Five particles of charge −1 and one of charge 2 in a parabolic dot, at coupling 0.12

In the 3D continuum and in oscillator units, H = Σ (pᵢ² + rᵢ²)/2 + 0.12Σ qᵢqⱼ/rᵢⱼ, with each pair counted once, q = −1 for five particles and q = 2 for one, and no exchange symmetry imposed. Bound the lowest energy E.

Final and intermediate bounds are rounded outwards (lower ones down, upper ones up). Gaps come from the printed numbers.

1. Hall and Post's identity. Σ pᵢ² = ((Σ pᵢ)² + Σ (pᵢ − pⱼ)²)/6, and the same holds for positions. A pair has r = rᵢⱼ, −i∇ = (pᵢ − pⱼ)/2 and g = 3qᵢqⱼ times the coupling. H is the centre of mass, at 3/2, plus 1/3 of a sum over pairs of h = −∇² + r²/4 + g/r, with g = 0.36 for ten −− pairs and −0.72 for five +− pairs. Replacing each h by its lowest level bounds E from below. That is an s level, so only s levels count here. At g = 0 the first two are 3/2 and 7/2. In the first, ⟨1/r⟩ = √(2/π), which is between 0.79788 and 0.79789, ⟨r⟩ is twice that, and 1/r has the variance 1 − 2/π < 0.3634.

2. Shared kinetic energy and Bazley. An attraction can take a share t of the kinetic energy, which makes a hydrogen atom at −g²/(4t) and leaves an oscillator scaled by √(1 − t). By Cauchy–Schwarz, a repulsion lifts the lowest level by at least g/⟨r⟩, up to the next s level (Bazley).
g = 0.36: h ≥ 1.5 + min(0.36/(2·0.79789), 2) ≥ 1.72559
g = −0.72: h ≥ 1.5·√0.63 − 0.72²/(4·0.37) ≥ 0.84031
So E ≥ 3/2 + (10/3)·1.72559 + (5/3)·0.84031 ≥ 8.6524.

3. Temple's inequality. In the ground state at g = 0, h has the mean 3/2 + g√(2/π) and the variance g²(1 − 2/π). If the mean is below the second s level, the lowest is at least mean − variance/(second − mean). A repulsion only raises levels, and for an attraction, Weyl's inequality bounds the second s level by the oscillator's second plus the atom's first.
g = 0.36: the second s level is at least 3.5, and the mean is between 1.78723 and 1.78724, so h ≥ 1.78723 − 0.3634·0.36²/(3.5 − 1.78724) ≥ 1.75973.
g = −0.72: the second s level is at least 3.5·√0.75 − 0.72²/(4·0.25) ≥ 2.512, and the mean is between 0.92552 and 0.92553, so h ≥ 0.92552 − 0.3634·0.72²/(2.512 − 0.92553) ≥ 0.80677, and step 2's value stays.
So E ≥ 3/2 + (10/3)·1.75973 + (5/3)·0.84031 ≥ 8.7662.

4. A squeezed Gaussian. Any state's mean energy bounds E from above. Take the ground state without charges, and multiply the variance of each relative (Jacobi) mode by some u, which makes its energy 0.75(u + 1/u). A pair whose variance is multiplied by s has ⟨1/r⟩ = √(2/π)/√s. A like pair has its group's factor. The variance of a +− pair comes from each particle's offset from its group's centre, with the share (n − 1)/(2n) for a group of n, and the rest from the centres' separation. Take u = 1.04 for the four modes within the negative charges and 0.83 for the motion of one sign against the other. A +− pair's variance is then multiplied by 0.4·1.04 + 0.6·0.83 = 0.914.
The relative oscillators give 0.75·(4·(1.04 + 1/1.04) + 0.83 + 1/0.83) ≤ 7.53073, and the charges 0.12·√(2/π)·(10/√1.04 − 10/√0.914) ≤ −0.06262. So E ≤ 3/2 + 7.53073 − 0.06262 ≤ 8.9682.

Result: 8.7662 ≤ E ≤ 8.9682. Relative to the attraction in the free ground state, 5·0.24·√(2/π) ≈ 0.957, the gaps are 33.0% (shared kinetic energy and Bazley) and 21.1% (Temple). So the charges lower the energy from 9.

Second case. H = Σ (pᵢ² + rᵢ²)/2 + 0.17Σ qᵢqⱼ/rᵢⱼ, with each pair counted once, q = −1 for five particles and q = 2 for one, and no exchange symmetry imposed.

1. Hall and Post's identity. H is the centre of mass, at 3/2, plus 1/3 of a sum over pairs of h = −∇² + r²/4 + g/r, with g = 0.51 for ten −− pairs and −1.02 for five +− pairs.

2. Shared kinetic energy and Bazley.
g = 0.51: h ≥ 1.5 + min(0.51/(2·0.79789), 2) ≥ 1.81959
g = −1.02: h ≥ 1.5·√0.5 − 1.02²/(4·0.5) ≥ 0.54046
So E ≥ 3/2 + (10/3)·1.81959 + (5/3)·0.54046 ≥ 8.4660.

3. Temple's inequality.
g = 0.51: the second s level is at least 3.5, and the mean is between 1.90692 and 1.90693, so h ≥ 1.90692 − 0.3634·0.51²/(3.5 − 1.90693) ≥ 1.84758.
g = −1.02: the second s level is at least 3.5·√0.65 − 1.02²/(4·0.35) ≥ 2.078, and the mean is between 0.68615 and 0.68616, so h ≥ 0.68615 − 0.3634·1.02²/(2.078 − 0.68616) ≥ 0.41450, and step 2's value stays.
So E ≥ 3/2 + (10/3)·1.84758 + (5/3)·0.54046 ≥ 8.5593.

4. A squeezed Gaussian. Take u = 1.05 for the four modes within the negative charges and 0.78 for the motion of one sign against the other. A +− pair's variance is then multiplied by 0.4·1.05 + 0.6·0.78 = 0.888.
The relative oscillators give 0.75·(4·(1.05 + 1/1.05) + 0.78 + 1/0.78) ≤ 7.55369, and the charges 0.17·√(2/π)·(10/√1.05 − 10/√0.888) ≤ −0.11568. So E ≤ 3/2 + 7.55369 − 0.11568 ≤ 8.9381.

Result: 8.5593 ≤ E ≤ 8.9381. Relative to the attraction in the free ground state, 5·0.34·√(2/π) ≈ 1.36, the gaps are 34.7% (shared kinetic energy and Bazley) and 27.9% (Temple). So the charges lower the energy from 9.

Third case. H = Σ (pᵢ² + rᵢ²)/2 + 0.23Σ qᵢqⱼ/rᵢⱼ, with each pair counted once, q = −1 for five particles and q = 2 for one, and no exchange symmetry imposed.

1. Hall and Post's identity. H is the centre of mass, at 3/2, plus 1/3 of a sum over pairs of h = −∇² + r²/4 + g/r, with g = 0.69 for ten −− pairs and −1.38 for five +− pairs.

2. Shared kinetic energy and Bazley.
g = 0.69: h ≥ 1.5 + min(0.69/(2·0.79789), 2) ≥ 1.9323
g = −1.38: h ≥ 1.5·√0.4 − 1.38²/(4·0.6) ≥ 0.1551
So E ≥ 3/2 + (10/3)·1.9323 + (5/3)·0.1551 ≥ 8.199.

3. Temple's inequality.
g = 0.69: the second s level is at least 3.5, and the mean is between 2.0505 and 2.0506, so h ≥ 2.0505 − 0.3634·0.69²/(3.5 − 2.0506) ≥ 1.9311, and step 2's value stays.
g = −1.38: the second s level is at least 3.5·√0.55 − 1.38²/(4·0.45) ≥ 1.537, and the mean is between 0.3989 and 0.3990, so h ≥ 0.3989 − 0.3634·1.38²/(1.537 − 0.3990) ≥ −0.2093, and step 2's value stays.
So Temple's inequality gains nothing here.

4. A squeezed Gaussian. Take u = 1.07 for the four modes within the negative charges and 0.7 for the motion of one sign against the other. A +− pair's variance is then multiplied by 0.4·1.07 + 0.6·0.7 = 0.848.
The relative oscillators give 0.75·(4·(1.07 + 1/1.07) + 0.7 + 1/0.7) ≤ 7.6102, and the charges 0.23·√(2/π)·(10/√1.07 − 10/√0.848) ≤ −0.2187. So E ≤ 3/2 + 7.6102 − 0.2187 ≤ 8.892.

Result: 8.199 ≤ E ≤ 8.892. The gap is 37.7% of the attraction in the free ground state, 5·0.46·√(2/π) ≈ 1.84. So the charges lower the energy from 9.